Weighted clusters for a compass–Heisenberg-type model on the rhombus-decorated simple cubic lattice, J = −0.1

Spins 1/2 with Pauli matrices σ = (X, Y, Z) sit on the infinite simple cubic lattice with every bond replaced by two paths of two bonds. Its 3D cell has seven sites (A, B1 to B6), and B1(0,−1,0) is B1 shifted by (0,−1,0) cells. Each cell's twelve bonds are equivalent, with K = 1: x-bonds A–B1(0,−1,0), A–B2, A–B3, A–B4, A–B5, A–B6; y-bonds A–B1, A–B2(0,0,1), A–B3(0,1,0), A–B4(−1,0,0), A–B5(−1,0,0), A–B6(0,0,1).
H = Σ K σᵞᵢσᵞⱼ + J Σ σᵢ·σⱼ counts each bond once, with J = −0.1. Here γ is the bond's own axis. Bound the ground-state energy per site, e.

Bounds are rounded outwards (lower ones down, upper ones up). Unless stated otherwise, gaps and percentages come from the printed numbers.

Let k be the mean of ⟨σᵞσᵞ⟩ over the bonds and c that of ⟨σ·σ⟩ over the bonds. Then e = (12/7)k − (6/35)c. A symmetry that permutes the bonds' axes permutes X, Y and Z with them, by a rotation that includes time reversal if the permutation is odd. One bond is diagonal in Bell states, with levels −0.7, −1.1, 0.9, 0.9. Term by term, e ≥ −(12/7) × 1.1 > −1.8858.

Any state bounds e from above. These repeat a unit along the given cell vectors, perhaps with commuting or disjoint gates on top, so that interval arithmetic can evaluate them on the infinite lattice.
optimized unit | repeated by | e ≤
14 unentangled spins | (1,1,0) (1,0,1) (0,1,1) | −0.8571
14 spins with 24 commuting gates exp(−iθSᶻSᶻ), one a bond, in local axes | (1,1,0) (1,0,1) (0,1,1) | −0.9243
one 14-site cluster | (1,1,0) (1,0,1) (0,1,1) | −0.9156
one 14-site cluster joined by two 4-site gates | (1,1,0) (1,0,1) (0,1,1) | −0.9234

For Anderson's cluster bound, spread one cell's total couplings, 12 for k and −1.2 for c, over the matching terms in a cluster, to make an operator W. Averaged over its symmetry copies, ⟨W⟩ = 7e in the ground state, so e ≥ λ/7 for its lowest eigenvalue λ. The weights can be tuned, and other terms added with weights that cancel over equivalent places, since neither changes that average. These are six of 50 clusters tried with tuned weights, each the best trade-off of bound and simplicity in its size range, except IV, picked as a weaker contrast:
I, a bond with three of its twelve neighbours: A, B1(0,−1,0), B1, B2, B5
II, B1 with its two neighbours and four further sites: B1, A, A(0,1,0), B3(0,1,0), B1(0,−1,0), B2, B5
III, a bond with seven of its twelve neighbours: A, B1(0,−1,0), B3, A(0,−1,0), B3(0,1,0), B2, B5, B2(0,0,1), B5(−1,0,0)
IV, a square with four of its 20 neighbours and two further sites: A, B2, A(0,0,−1), B6, B2(0,0,1), B2(0,0,−1), B6(0,0,1), B6(0,0,−1), A(0,0,1), A(0,0,−2)
V, a bond with eight of its twelve neighbours and one further site: A, B1(0,−1,0), B3, A(0,−1,0), B1, B3(0,1,0), B2, B5, B2(0,0,1), B5(−1,0,0), A(0,1,0)
VI, a bond with ten of its twelve neighbours and one further site: A, B1(0,−1,0), B3, A(0,−1,0), B1, B3(0,1,0), B2, B5, B2(0,0,1), B5(−1,0,0), A(0,1,0), B4(−1,0,0), B6(0,0,1)

The table has certified lower bounds on e, with the number of free weights in brackets. The gap is from a row's best bound to the best trial state's energy, relative to that energy's magnitude, 0.9243.
cluster | sites | bonds | equal weights | tuned weights | added pair terms | added four-site terms | gap | seconds
I | 5 | 4 | −1.2903 | −1.1473 (4) | −1.1397 (13) | −1.1397 (19) | 23% | 0.1
II | 7 | 7 | −1.2361 | −1.0923 (10) | −1.0713 (29) | −1.0712 (47) | 16% | 0.6
III | 9 | 9 | −1.1090 | −1.0602 (12) | −1.0110 (48) | not run | 9.4% | 5
IV | 10 | 12 | −1.1420 | −1.0772 (4) | −1.0635 (20) | not run | 15% | 0.9
V | 11 | 12 | −1.1019 | −1.0292 (8) | −0.9926 (33) | not run | 7.4% | 18
VI | 13 | 14 | −1.1216 | −1.0167 (20) | not run | not run | 10% | 20
On V, tuned weights close 41% of the gap from −1.1019 and added pair terms 21%. The 9 sites of III beat the 10 of IV by 0.0525.

Number the sites of V from 1 to 11. Each row's terms share its weight evenly.
for | terms | equal weight | mean in a ground state of that W | tuned weight
k | 1–2, 1–5 | 2 | −0.468 | 3.3
k | 1–3, 1–6 | 2 | −0.468 | 3.3
k | 1–7, 1–8, 1–9, 1–10 | 4 | −0.661 | 3.2
k | 2–4, 5–11 | 2 | −0.809 | 1.1
k | 3–4, 6–11 | 2 | −0.809 | 1.1
c | 1–2, 1–5 | −0.2 | 0.089 | −0.1
c | 1–3, 1–6 | −0.2 | 0.089 | −0.1
c | 1–7, 1–8, 1–9, 1–10 | −0.4 | −0.280 | −1
c | 2–4, 5–11 | −0.2 | 0.093 | 0
c | 3–4, 6–11 | −0.2 | 0.093 | 0
Equal weights let k be −0.809 on 3–4 but −0.468 on the equivalent 1–3. Tuning gives these two terms the weights 0.55 and 1.7, and both means become −0.606 in a mixture of the tuned W's lowest states. With these rounded weights, interval Cholesky factorization proves W ≥ −7.2060, so e ≥ −1.0295. The table's −1.0292 comes from a separate certificate, with the weights tuned to seven decimals.

That optimum still tells apart operators that the lattice makes equivalent. Added terms equalize the sets (a), (b) and (c) in turn, each the best of up to four tried, using three of the 25 further free weights.
set | added terms | mean just before its turn | weight
(a) | X₂X₃, Y₅Y₆ | 0.658 | 1.2
(a) | X₅X₆, Y₂Y₃ | 0.460 | −1.2
(b) | X₂X₇, X₂X₈, Y₅Y₉, Y₅Y₁₀ | 0.612 | −0.3
(b) | X₇X₈, Y₉Y₁₀ | 0.674 | 0.3
(c) | X₁X₄, Y₁Y₁₁ | −0.390 | 0.3
(c) | X₁X₁₁, Y₁Y₄ | −0.466 | −0.3
The ten earlier weights are now 3.7, 3.8, 4, 0.3, 0.2, −0.2, −0.2, −0.9, 0.1, 0. With this rounding, W ≥ −7.0001, so e ≥ −1.0001, a gain of 0.0294. With unrounded weights, the three steps bring 91%, 4% and 5% of the gain. The table's −0.9926 comes from a separate certificate, with all 33 free weights tuned to seven decimals.

The best lower bound is the table's entry for V with added pair terms, whose certificate isn't printed. So −0.9926 ≤ e ≤ −0.9243, which is 0.0672 to 0.1355 below the unentangled state's −0.8571. Diagonalizing 14 sites with periods (1,1,0) (1,0,1) (0,1,1) gives an uncertified −0.9488.
uncertified mean | optimum of cluster V | best trial state | difference × coefficient in e
k | −0.5746 | −0.5350 | 0.0679
c | 0.0442 | 0.0421 | 0.0004
The last column adds up to 0.0683, which is cluster V's gap.

Retuning cluster V, without added terms, at other values of J gives these bounds, beside its uncertified means:
J | e ≥ | k | c
−0.7 | −1.3639 | −0.16 | 0.90
−0.5 | −1.0715 | −0.28 | 0.70
−0.3 | −1.0338 | −0.58 | 0.06
0.1 | −1.2371 | −0.61 | −1.14
0.3 | −1.6426 | −0.60 | −1.20
0.7 | −2.4789 | −0.59 | −1.23
Used as a trial state at another J, the original ground state has energy e + ((12/7)c)(J + 0.1), which can't be below that row's bound. Since e ≤ −0.9243, J = 0.1 gives c ≥ (−1.2371 + 0.9243)/(12/35) ≥ −0.913 and J = −0.5 gives c ≤ (−1.0715 + 0.9243)/(−24/35) ≤ 0.215.